Deep tunnelling of CD₃ in 3-methylindole

The CD₃ group of 3-methylindole (SMILES Cc1c[nH]c2ccccc12) turns about its C–C bond. In cm⁻¹, on 2π-periodic functions,

H = −2.72 d²/dφ² + V, V = 419(1 − cos 3φ)/2 − 18(1 − cos 6φ)/2.

V was fitted to MP2/def2-TZVP energies along a relaxed scan, and F = 2.72 comes from the reduced moment of inertia; the rounded numbers define H.

The ground state, of energy E₀, has period 2π/3. The lowest level whose state gains a phase exp(2πi/3) over that angle lies higher by δ. Bound δ without subtracting two energies. All claims are about this model, not about experiment.

Bounds on E₀, δ and the integrals M and R are rounded outwards (lower ones down, upper ones up), but the tabulated q± and ψ± to the nearest. Ratios, percentages and bounds on δ come from the printed numbers.

Put θ = 3φ, let ψ be the ground state, and write M = ∫ψ² dθ and R = ∫ψ⁻² dθ over one period. Write the other state as fψ, with f(θ + 2π) = exp(2πi/3)f(θ). Then δ = min 24.48∫ψ²|f′|²/∫ψ²|f|². Over any period f changes by √3|f|, so by Cauchy–Schwarz 3|f|² ≤ R∫ψ²|f′|², and δ ≥ 73.44/(MR). Since 4·18 < 419, V rises all the way from θ = 0 to π, and ψ falls. Now try f = 1 + (exp(2πi/3) − 1)t, with t(θ) = R⁻¹∫₀^θ ψ⁻². It has |f|² = 1 − 3t(1 − t), and ψ²t ≤ θ/R up to π, so ∫ψ²|f|² ≥ M − 3π²/R and δ ≤ 73.44/(MR − 3π²).

A rough E₀ is enough. With c = cos θ, exp(1.8c) has local energy 112.1848 − 165.436c + 97.3152c² ≥ 41.8, which is Barta's lower bound. The state cos^6(θ/2) has ⟨c⟩ = 6/7 and energy 24.48·6²/44 + 419/14 − 18·13/(7·8) ≈ 20.03 + 29.93 − 4.18. So 41.8 ≤ E₀ ≤ 45.8.

Start at the barrier top with ψ = 1, ψ′ = 0, and follow ψ″ = qψ, q = (V − E₀)/24.48, into the well. By Sturm's comparison a larger q makes ψ larger. On 8 steps of 22.5°, use q₊ = (max V − 41.8)/24.48 or q₋ = (min V − 45.8)/24.48, with values of ψ± at each step's end:

θ | V | q₋ | q₊ | ψ₋ | ψ₊
180° to 157.5° | 419.0 to 400.4 | 14.49 | 15.41 | 2.34 | 2.44
157.5° to 135° | 400.4 to 348.6 | 12.37 | 14.65 | 9.22 | 10.6
135° to 112.5° | 348.6 to 274.3 | 9.334 | 12.53 | 32.7 | 44.3
112.5° to 90° | 274.3 to 191.5 | 5.952 | 9.498 | 95.0 | 159
90° to 67.5° | 191.5 to 114.0 | 2.784 | 6.115 | 217 | 467
67.5° to 45° | 114.0 to 52.4 | 0.2680 | 2.948 | 382 | 1080
45° to 22.5° | 52.4 to 13.3 | −1.327 | 0.4314 | 509 | 1940
22.5° to 0° | 13.3 to 0.0 | −1.871 | −1.164 | held | 2650

The first entries are cosh(3.806π/8) and cosh(3.925π/8). ψ₋ is held constant from the step on which it would turn down, since the true ψ keeps rising. Integrating exactly, M ≤ 2∫ψ₊² ≤ 6650000 and R ≤ 2∫ψ₋⁻² ≤ 0.528, which already proves δ ≥ 2.09×10⁻⁵ cm⁻¹. The table refines the steps, and its starred rows use 45.352 ≤ E₀ ≤ 45.355, from 9 plane waves and a Schur complement.

steps | M | R | δ | upper/lower | time
8 | [459000, 6650000] | [0.510, 0.528] | [2.09×10⁻⁵, 0.000314] | 15 | 1 ms
20 | [1030000, 3330000] | [0.5110, 0.5179] | [4.25×10⁻⁵, 0.000140] | 3.3 | 2 ms
100 | [1560000, 2260000] | [0.5119, 0.5155] | [6.30×10⁻⁵, 9.20×10⁻⁵] | 1.46 | 7 ms
500 | [1690000, 2090000] | [0.5122, 0.5152] | [6.82×10⁻⁵, 8.49×10⁻⁵] | 1.24 | 40 ms
2500 | [1710000, 2060000] | [0.5122, 0.5152] | [6.91×10⁻⁵, 8.39×10⁻⁵] | 1.21 | 200 ms
2500* | [1750000, 1765000] | [0.514766, 0.514797] | [8.082×10⁻⁵, 8.153×10⁻⁵] | 1.0088 | 200 ms
20000* | [1756500, 1758600] | [0.5147787, 0.5147845] | [8.112×10⁻⁵, 8.123×10⁻⁵] | 1.0014 | 1.4 s

At 2500 steps the rough E₀ accounts for 95% of ln(upper/lower). In the end E₀ is known to 0.003 cm⁻¹ and δ to 1.1×10⁻⁷, or 0.14% of itself; subtraction would need both levels to 9 digits (uncertified, it gives 8.1172×10⁻⁵). Half a tunnelling period of the CD₃ group in 3-methylindole is about 2.1×10⁻⁷ s. Mathieu's deep-well formula 146.88·√(2/π)·s^(3/4)·exp(−4√s), with s = 419/24.48 ≈ 17.1160 and the term −18(1 − cos 6φ)/2 ignored, gives 6.41×10⁻⁵, or 0.790 times the lower bound.

Gaps and ratios use the printed bounds unless stated. Intermediate decimals and uncertified values are each rounded from full precision. The final bounds are the row with 20000 steps, and the worked staircase is the first row.